A particle in a convex heptagon

The vertices are A(0, 0), B(1, 0), C(8, 1), D(7, 4), E(5, 5), F(1, 6) and G(0, 5). Bound the lowest eigenvalue λ of the continuum −∇² with hard walls.

Bounds are rounded outwards (lower ones down, upper ones up), and mean energies are rounded up. Gaps and errors come from the printed bounds.

Each side has a linear function d that vanishes on it, and a point's distance from it is d/|∇d|.

side | function | length | value at (3, 3) | length/distance
AB | d₁ = y | 1 | 3 | 1/3
BC | d₂ = 7y + 1 − x | 5√2 | 19 | 50/19
CD | d₃ = 25 − 3x − y | √10 | 13 | 10/13
DE | d₄ = 15 − x − 2y | √5 | 6 | 5/6
EF | d₅ = 25 − x − 4y | √17 | 10 | 17/10
FG | d₆ = x + 5 − y | √2 | 5 | 2/5
GA | d₇ = x | 5 | 3 | 5/3

The area is S = 35.5, the perimeter P = 24.007, and the last column adds up to Q = 8.3341. As 4d₂ + 7d₅ + 11d₇ = 179, the inradius is R ≤ 179/(20√2 + 7√17 + 11) ≤ 2.627. With j = 2.4048255… the first zero of J₀, the classical inequalities for convex regions give:

name | inequality | bound
Hersch | λ ≥ (π/2R)² | 0.3575
Makai | λ ≥ (πP/4S)² | 0.2820
Faber–Krahn | λ ≥ πj²/S | 0.5117
Pólya–Szegő | λ ≤ j²Q/2S | 0.6789
Pólya | λ ≤ (πP/2S)² | 1.129

Next, |∇ψ|² = (1/15)(∂xψ − 3∂yψ)² + (5/6)(∂xψ)² + (1/10)(∂xψ + 2∂yψ)². The longest chords in these directions are (21/11)×(1, −3) (between F and (32/11, 3/11)), 8×(1, 0) (between C and (0, 1)) and (25/9)×(1, 2) (between A and (25/9, 50/9)). On a chord t×v, the squared derivative along v costs at least π²/t², so λ ≥ π²(121/6615 + 5/384 + 81/6250) ≥ 0.4369.

Barta's bound is the infimum of −∇²φ/φ for a positive φ. With φ = d₂ d₃^0.6 d₄^0.1 d₅^0.9 d₇ that ratio is

2.4/d₃² + 0.45/d₄² + 1.53/d₅² + 4.8/(d₂d₃) + 2.6/(d₂d₄) + 48.6/(d₂d₅) + 2/(d₂d₇) − 0.6/(d₃d₄) − 7.56/(d₃d₅) + 3.6/(d₃d₇) − 1.62/(d₄d₅) + 0.2/(d₄d₇) + 1.8/(d₅d₇).

Exact Bernstein coefficients on 17 triangles show it to be at least 0.444. At (3, 3), where d = (3, 19, 13, 6, 10, 5, 3), it is 0.4457. This bound is below Faber–Krahn's.

Crouzeix–Raviart elements prove λ₂ ≥ 1.18, so Temple's bound is mean − variance/(1.18 − mean). The trial states are d₁d₂d₃d₄d₅d₆d₇ times a polynomial. The mean energy and variance below belong to the polynomial that is best for Temple, and Rayleigh's upper bound has its own.

degree | terms | mean | variance | Temple | Rayleigh | gap/Rayleigh | time
0 | 1 | 0.6885 | 0.383 | no bound | 0.6885 | – | 7 ms
1 | 3 | 0.6727 | 0.349 | no bound | 0.6684 | – | 8 ms
2 | 6 | 0.6556 | 0.2974 | 0.0884 | 0.6248 | 86% | 10 ms
4 | 15 | 0.6453 | 0.23675 | 0.2025 | 0.6094 | 67% | 20 ms
6 | 28 | 0.6461 | 0.18215 | 0.3049 | 0.6042 | 50% | 30 ms
8 | 45 | 0.6478 | 0.1504 | 0.3651 | 0.6022 | 39% | 50 ms

Lehmann–Goerisch with 806 quintic finite-element functions gives 0.6003293 ≤ λ ≤ 0.6003299. Measured from the latter, Temple's error at degree 8 is about 130 times Rayleigh's. At B, with 171.9°, ψ grows as r^1.05, but these polynomials as r².